Weighted clusters for a Kitaev-type model in a field on the hyperoctagon lattice, K = (1, 1), h = 0.2

Spins 1/2 with Pauli matrices σ = (X, Y, Z) sit on the infinite hyperoctagon lattice (the cubic three-coordinated net (10,3)-a). Its 3D cell has eight sites (A1 to A8), and A6(−1,0,0) is A6 shifted by (−1,0,0) cells. Each cell's twelve bonds form two symmetry classes:
class 1, K₁ = 1: x-bonds A1–A4, A2–A8, A3–A6(−1,0,0), A5–A7; y-bonds A1–A3, A2–A5, A4–A6, A7–A8(1,0,0) (making chains)
class 2, K₂ = 1: z-bonds A1–A2, A3–A8(0,−1,0), A4–A5(0,0,1), A6–A7(0,−1,1) (making dimers)
H = Σ K σᵞᵢσᵞⱼ − h Σ (Xᵢ + Yᵢ + Zᵢ) counts each bond once, with h = 0.2. Here γ is the bond's own axis. Bound the ground-state energy per site, e.

Bounds are rounded outwards (lower ones down, upper ones up), and the levels in the term-by-term sum down. Gaps and percentages come from the printed numbers.

Let k₁, k₂ be the means of ⟨σᵞσᵞ⟩ over each class and m that of ⟨X + Y + Z⟩ over the sites. Then e = k₁ + 0.5 k₂ − 0.2 m. A symmetry that permutes the bonds' axes permutes X, Y and Z with them, by a rotation that includes time reversal if the permutation is odd. One bond is diagonal in Bell states, with levels −1, −1, 1, 1. X + Y + Z is ±√3. Term by term, e ≥ −(3/2) × 1 − 0.3465 = −1.8465.

Any state bounds e from above. These repeat a unit along the given cell vectors, perhaps with commuting or disjoint gates on top, so that interval arithmetic can evaluate them on the infinite lattice.
optimized unit | repeated by | e ≤
eight unentangled spins | (1,0,0) (0,1,0) (0,0,1) | −0.53 + 10⁻⁶
eight spins with 12 commuting gates exp(−iθSᶻSᶻ), one a bond, in local axes | (1,0,0) (0,1,0) (0,0,1) | −0.7375
one 16-site cluster | (1,0,0) (0,1,0) (0,0,2) | −0.7429
one 16-site cluster joined by four 4-site gates | (1,0,0) (0,1,0) (0,0,2) | −0.7651

For Anderson's cluster bound, spread one cell's total couplings, 8 for k₁, 4 for k₂ and −1.6 for m, over the matching terms in a cluster, to make an operator W. Averaged over its symmetry copies, ⟨W⟩ = 8e in the ground state, so e ≥ λ/8 for its lowest eigenvalue λ. The weights can be tuned, and other terms added with weights that cancel over equivalent places, since neither changes that average. These are five of 32 clusters tried with tuned weights, each the best trade-off of bound and simplicity in its size range, except IV, picked as a weaker contrast:
I, a class-2 bond with three of its four neighbours: A1, A2, A3, A4, A5
II, a class-2 bond with its four neighbours and one further site: A1, A2, A3, A4, A5, A8, A3(0,1,0)
III, A1 with its three neighbours and four further sites: A1, A2, A3, A4, A5(0,0,1), A8(0,−1,0), A6, A6(−1,0,0)
IV, A1 with its three neighbours and four further sites: A1, A2, A3, A4, A5(0,0,1), A8(0,−1,0), A7(0,0,1), A7(−1,−1,0)
V, A1 with its three neighbours and six further sites: A1, A2, A3, A4, A5, A8, A5(0,0,1), A8(0,−1,0), A6, A6(−1,0,0)

The table has certified lower bounds on e, with the number of free weights in brackets. The gap is from a row's best bound to the best trial state's energy, relative to that energy's magnitude, 0.7651.
cluster | sites | bonds by class | equal weights | tuned weights | added one- and two-site terms | added three-site terms | gap | seconds
I | 5 | 3+1 | −1.0468 | −0.9887 (6) | −0.8851 (70) | −0.8847 (202) | 16% | 2
II | 7 | 4+2 | −1.0362 | −0.9589 (10) | −0.8837 (144) | not run | 16% | 6
III | 8 | 4+3 | −0.9968 | −0.9412 (6) | −0.8684 (79) | not run | 14% | 7
IV | 8 | 4+3 | −1.0609 | −0.9748 (6) | −0.8850 (61) | not run | 16% | 4
V | 10 | 6+3 | −0.9791 | −0.9205 (8) | not run | not run | 20% | 6
On III, tuned weights close 24% of the gap from −0.9968 and added one- and two-site terms 31%.

Number the sites of V from 1 to 10. Each row's terms share its weight evenly.
for | terms | equal weight | mean in a ground state of that W | tuned weight
k₁ | 1–3, 1–4 | 8/3 | −0.449 | 4.56
k₁ | 2–5, 2–6 | 8/3 | −0.619 | 1.72
k₁ | 3–10, 4–9 | 8/3 | −0.619 | 1.72
k₂ | 1–2 | 4/3 | −0.449 | 2.28
k₂ | 3–8, 4–7 | 8/3 | −0.619 | 1.72
m | 1 | −0.16 | 1.043 | −0.26
m | 2 | −0.16 | −0.863 | −0.25
m | 3, 4 | −0.32 | −0.863 | −0.5
m | 5, 6 | −0.32 | 1.391 | −0.19
m | 7, 8 | −0.32 | 1.391 | −0.2
m | 9, 10 | −0.32 | 1.391 | −0.2
Equal weights let m be −0.863 on site 3 but 1.391 on the equivalent site 9. Tuning gives these two terms the weights −0.25 and −0.10, and both means become 0.597 in a mixture of the tuned W's lowest states. With these rounded weights, interval Cholesky factorization proves W ≥ −7.3650, so e ≥ −0.9207. The table's −0.9205 comes from a separate certificate, with the weights tuned to seven decimals.

The best lower bound is the table's entry for III with added one- and two-site terms, whose certificate isn't printed. So −0.8684 ≤ e ≤ −0.7651, which is 0.2351 to 0.3384 below the unentangled state's −0.53. Diagonalizing 16 sites with periods (1,0,0) (0,1,1) (0,1,−1) gives an uncertified −0.8235.
uncertified mean | optimum of cluster III | best trial state | difference × coefficient in e
k₁ | −0.5300 | −0.4779 | 0.0521
k₂ | −0.6055 | −0.4945 | 0.0555
m | 0.1777 | 0.1997 | −0.0044
The last column adds up to 0.1032, which differs from cluster III's gap of 0.1033 owing to rounding.

Retuning cluster III, without added terms, at other values of h gives these bounds, beside its uncertified means:
h | e ≥ | k₁ | k₂ | m
0 | −0.8505 | −0.54 | −0.62 | −0.03
0.4 | −1.0789 | −0.51 | −0.50 | 0.79
0.6 | −1.2545 | −0.46 | −0.43 | 0.96
1 | −1.6988 | −0.32 | −0.27 | 1.25
Used as a trial state at another h, the original ground state has energy e + (−m)(h − 0.2), which can't be below that row's bound. Since e ≤ −0.7651, h = 1 gives m ≤ (−1.6988 + 0.7651)/(−0.8) ≤ 1.168 and h = 0 gives m ≥ (−0.8505 + 0.7651)/0.2 ≥ −0.427.